The one-dimensional soft-Coulomb model of [He–H–H]⁺

Three electrons on a continuous line repel by w(r) = 1/√(r² + 1), in atomic units. Fixed nuclei of charges 2, 1 and 1 at x = −2, 0.5 and 2 attract each with v(x) = −2/√((x + 2)² + 1) − 1/√((x − 0.5)² + 1) − 1/√((x − 2)² + 1). E is the lowest quartet, and E′ the second quartet. Nuclear repulsion is not included.

Bounds, including those on v and orbital energies, are rounded outwards (lower ones down, upper ones up). Gaps come from the printed numbers.

Cutting the line at ±17 with Neumann conditions can only lower E, and v ≥ −0.243 outside. With one, two or three electrons out there, their repulsion dropped and the rest bounded as below, the energy is at least −3.756 − 0.243 = −3.999, −2.223 − 2 × 0.243 = −2.709 or −3 × 0.243 = −0.729. So a lower bound for |x| < 17 holds on the whole line, up to −3.999.

At the nuclei, v(−2) = −2 − 1/√7.25 − 1/√17 = −2.614, v(0.5) = −2/√7.25 − 1 − 1/√3.25 = −2.297 and v(2) = −2/√17 − 1/√3.25 − 1 = −2.040. Inside the cuts, orbitals 1 to 7 have energies of at least −2.223, −1.897, −1.421, −1.044, −0.763, −0.580, −0.450. Dropping w gives E ≥ −2.223 − 1.897 − 1.421 = −5.541.

A preliminary trial state gives E ≤ −4.42. Bazley's inequality w ≥ P[P(w + c)⁻¹P]⁻¹P − c holds for any projection P and shift c > 0. If P keeps the orbital products with energy under the cutoff −4.42 + 3c, all others stay at or above −4.42, and a finite matrix gives the bound. Projected singly, the pairs in the orbitals (1,2,3), even or odd under exchange, would trade means for harmonic means:
pair | number | ⟨w⟩ | 1/⟨1/(w + 0.02)⟩ − 0.02
(1,2) odd | 1 | 0.520 − 0.134 ≈ 0.386 | 0.343
(1,3) odd | 1 | 0.479 − 0.068 ≈ 0.411 | 0.354
(2,3) odd | 1 | 0.488 − 0.106 ≈ 0.382 | 0.301
First order is about −5.541 + 0.386 + 0.411 + 0.382 ≈ −4.362. The cutoff −4.36 keeps eleven quartets and gives −4.452. The best trial state's main configurations in the first eight orbitals have these uncertified weights.
orbitals | energy | in that matrix's lowest state | in the best trial state
(1,2,3) | −2.223 − 1.897 − 1.421 = −5.541 | 0.9321 | 0.9133
(1,2,5) | −2.223 − 1.897 − 0.763 = −4.883 | 0.0386 | 0.0470
(1,3,4) | −2.223 − 1.421 − 1.044 = −4.688 | 0.0249 | 0.0324
(1,2,4) | −2.223 − 1.897 − 1.044 = −5.164 | 0.0029 | 0.0034
(2,3,4) | −1.897 − 1.421 − 1.044 = −4.362 | 0.0012 | 0.0017
(1,2,7) | −2.223 − 1.897 − 0.450 = −4.570 | 0.0003 | 0.0004
(3,4,5) | −1.421 − 1.044 − 0.763 = −3.228 | left out | 0.0003
all others | – | under 0.0005 | 0.0015

Rayleigh–Ritz with walls at ±17 gives upper bounds, and gaps are relative to w's effect, 1.12.
c | cutoff | Neumann states | lower | upper | gap | time
0.02 | −4.36 | 11 | −4.452 | −4.419 | 2.9% | 30 ms
0.2 | −3.82 | 27 | −4.434 | −4.420 | 1.3% | 40 ms
0.5 | −2.92 | 97 | −4.4265 | −4.4222 | 0.38% | 50 ms
1 | −1.42 | 474 | −4.42434 | −4.42341 | 0.083% | 0.13 s
1.5 | 0.08 | 1318 | −4.42390 | −4.42359 | 0.028% | 0.82 s
So −4.42390 ≤ E ≤ −4.42359. The trial state has ⟨Σw⟩ ≈ 1.05 and largest natural occupations 1.000, 0.997, 0.997, 0.003, with 1.31, 0.79 and 0.90 electrons nearest to x = −2, 0.5 and 2.

The same method encloses the other state.
state | bound without w (inside the cuts) | main orbitals and weight | lower | upper | minus E
second quartet | −5.164 | (1,2,4), 78% | −4.14538 | −4.14520 | [0.27821, 0.27870]

Moving the three nuclei gives:
spacings | nuclear repulsion | that plus E | E′ − E
1.5, 0.5 | w(0.5) + 2w(1.5) + 2w(2) = 2.8983 | [−1.9607, −1.9590] | [0.2330, 0.2359]
2, 1 | w(1) + 2w(2) + 2w(3) = 2.2340 | [−2.4028, −2.4015] | [0.25942, 0.26141]
2.5, 1.5 | w(1.5) + 2w(2.5) + 2w(4) = 1.782553 | [−2.64135, −2.64103] | [0.27821, 0.27870]
3, 2 | w(2) + 2w(3) + 2w(5) = 1.4719 | [−2.75852, −2.75789] | [0.27869, 0.28063]
4, 3 | w(3) + 2w(4) + 2w(7) = 1.0841 | [−2.82876, −2.82818] | [0.25762, 0.25950]
The total falls at each step outwards.